The ground-state spin of Cr₉Gd as a 10-site fragment of the kagome lattice

Site 1 is Gd³⁺ (s = 7/2); sites 2…10 are Cr³⁺ (s = 3/2). H = Σ J Sᵢ·Sⱼ over 13 bonds (model values, cm⁻¹):
J = 20 on 2–5, 6–8
J = 10 on 2–4
J = 8 on 3–6, 3–7, 4–5, 5–6, 5–8, 6–7, 8–9, 8–10, 9–10
J = 1 on 1–2
Without diagonalizing, which total spin from 0 to 17 has the least energy E(S)? M is the total Sᶻ.

Bounds are rounded outwards (lower ones down, upper ones up). Differences and the percentage come from the printed bounds.

Lieb–Mattis fails on the loop 2–4–5–2, with its 3 antiferromagnetic bonds. A best collinear state turns 2, 3, 8 down and frustrates 4–5, 5–6, 6–7, 9–10, for an energy −279.75 + 2×72 = −135.75 and |M| = 8. Others tie with it at |M| = 2 and 5. A matrix-product state certifies E(4) ≤ −223.28. Any sector with a lower bound above that is out.

Split H − 20M into solvable pieces, whose minima add up to a lower bound. S(A) sums the spins on the sites A, and a ⊗ b → c gives the sizes of two spins and of their sum. M′ is a piece's own M:
  10 S₂·S₅ is least at 3/2 ⊗ 3/2 → 0: 10×(−3.75) = −37.5
  12 S₆·S₈ is least at 3/2 ⊗ 3/2 → 0: 12×(−3.75) = −45
  S₂·S(4,5) − 2M′ is least at 3/2 ⊗ 3 → 3/2: −6 − 2×(3/2) = −9
  S₂·S(1,4,5) − 6M′ is least at 3/2 ⊗ 13/2 → 5: −11.25 − 6×5 = −41.25
  4 S(2,4,5)² − 12M′ is least at spin 1/2: 4×0.75 − 12×(1/2) = −3
  4 S(3,6,7)² − 20M′ is least at spin 3/2: 4×3.75 − 20×(3/2) = −15; likewise S(8,9,10)²
  4 S(5,6,8)² is least at spin 1/2: 4×0.75 = 3
Bonds in several pieces get their full J: 8 + 2×1 = 10 on 2–4; 10 + 8 + 2×1 = 20 on 2–5; 12 + 8 = 20 on 6–8 (and bonds equivalent by symmetry). The pieces' fields total 6 on 1; 12 + 6 + 2 = 20 on 2, 4, 5; 20 on 3, 6…10. The field missing on single spins costs at most 14×(7/2) = 49. Subtract the squares' s(s+1) terms, 180. The sum is −37.5 − 45 − 9 − 41.25 − 3 − 2×15 + 3 − 49 − 180 = −391.75, so at M = S, E(S) ≥ −391.75 + 20S. That reaches −223.28 at S ≈ 8.42, and excludes S ≥ 9.

A moment bound minimizes ⟨H⟩ requiring only ⟨O†O⟩ ≥ 0 for spin polynomials O of a given degree (at degree 3, scalars and vectors on connected sites), and that S² acts as S(S+1) in the moments used. Optimality adds two facts about a sector's lowest state: ⟨[H, Sᵢ·Sⱼ×Sₖ]⟩ = 0, and ⟨[O, [H, O]]⟩ ≥ 0 for O = Σ c Sᵢ·Sⱼ. Certified bounds on E(S) (costs are for S = 4), with a dash where one wasn't run:
S | multiplets | degree 1 (19 moments, <0.1 s) ≥ | degree 2 (304, 0.2 s) ≥ | + optimality (304, 0.4 s) ≥ | + degree 3 (865, 0.9 s) ≥ | trial ≤
0 | 5300 | −240.33 | −207.83 | – | – | –
1 | 15,156 | −251.62 | −217.02 | – | – | –
2 | 22,926 | −256.93 | −222.58 | – | – | –
3 | 27,678 | −260.50 | −225.16 | −224.62 | −222.62 | −221.49
4 | 29,070 | −262.62 | −226.68 | −226.22 | −224.16 | −223.28
5 | 27,390 | −262.93 | −225.83 | −225.12 | −223.38 | −222.21
6 | 23,442 | −260.91 | −220.76 | – | – | –
7 | 18,306 | −256.21 | −211.95 | – | – | –
8 | 13,042 | −247.88 | −199.01 | – | – | –
The spins not listed are already excluded.

Degree 1 removes none; degree 2 removes S = 0, 1, 2, 6, 7 and 8; optimality removes none; degree 3 removes S = 3. E(4) is enclosed to 0.88 cm⁻¹ (0.39% of 223.28). The bounds don't decide between S = 4 and 5. The trial energy for S = 5 is 1.07 cm⁻¹ above that for 4, and E(5) is enclosed to 1.17.

Uncertified mean ⟨Sᶻᵢ⟩ at M = S = 4 in the last relaxation (trial state in brackets): 3.41 (3.42) on {1}, −0.69 (−0.79) on {2}, 0.02 (0.04) on {3,7,9,10}, 0.82 (0.74) on {4}, 0.52 (0.62) on {5}, −0.06 (−0.07) on {6,8}. Over all sites they add up to M, apart from rounding.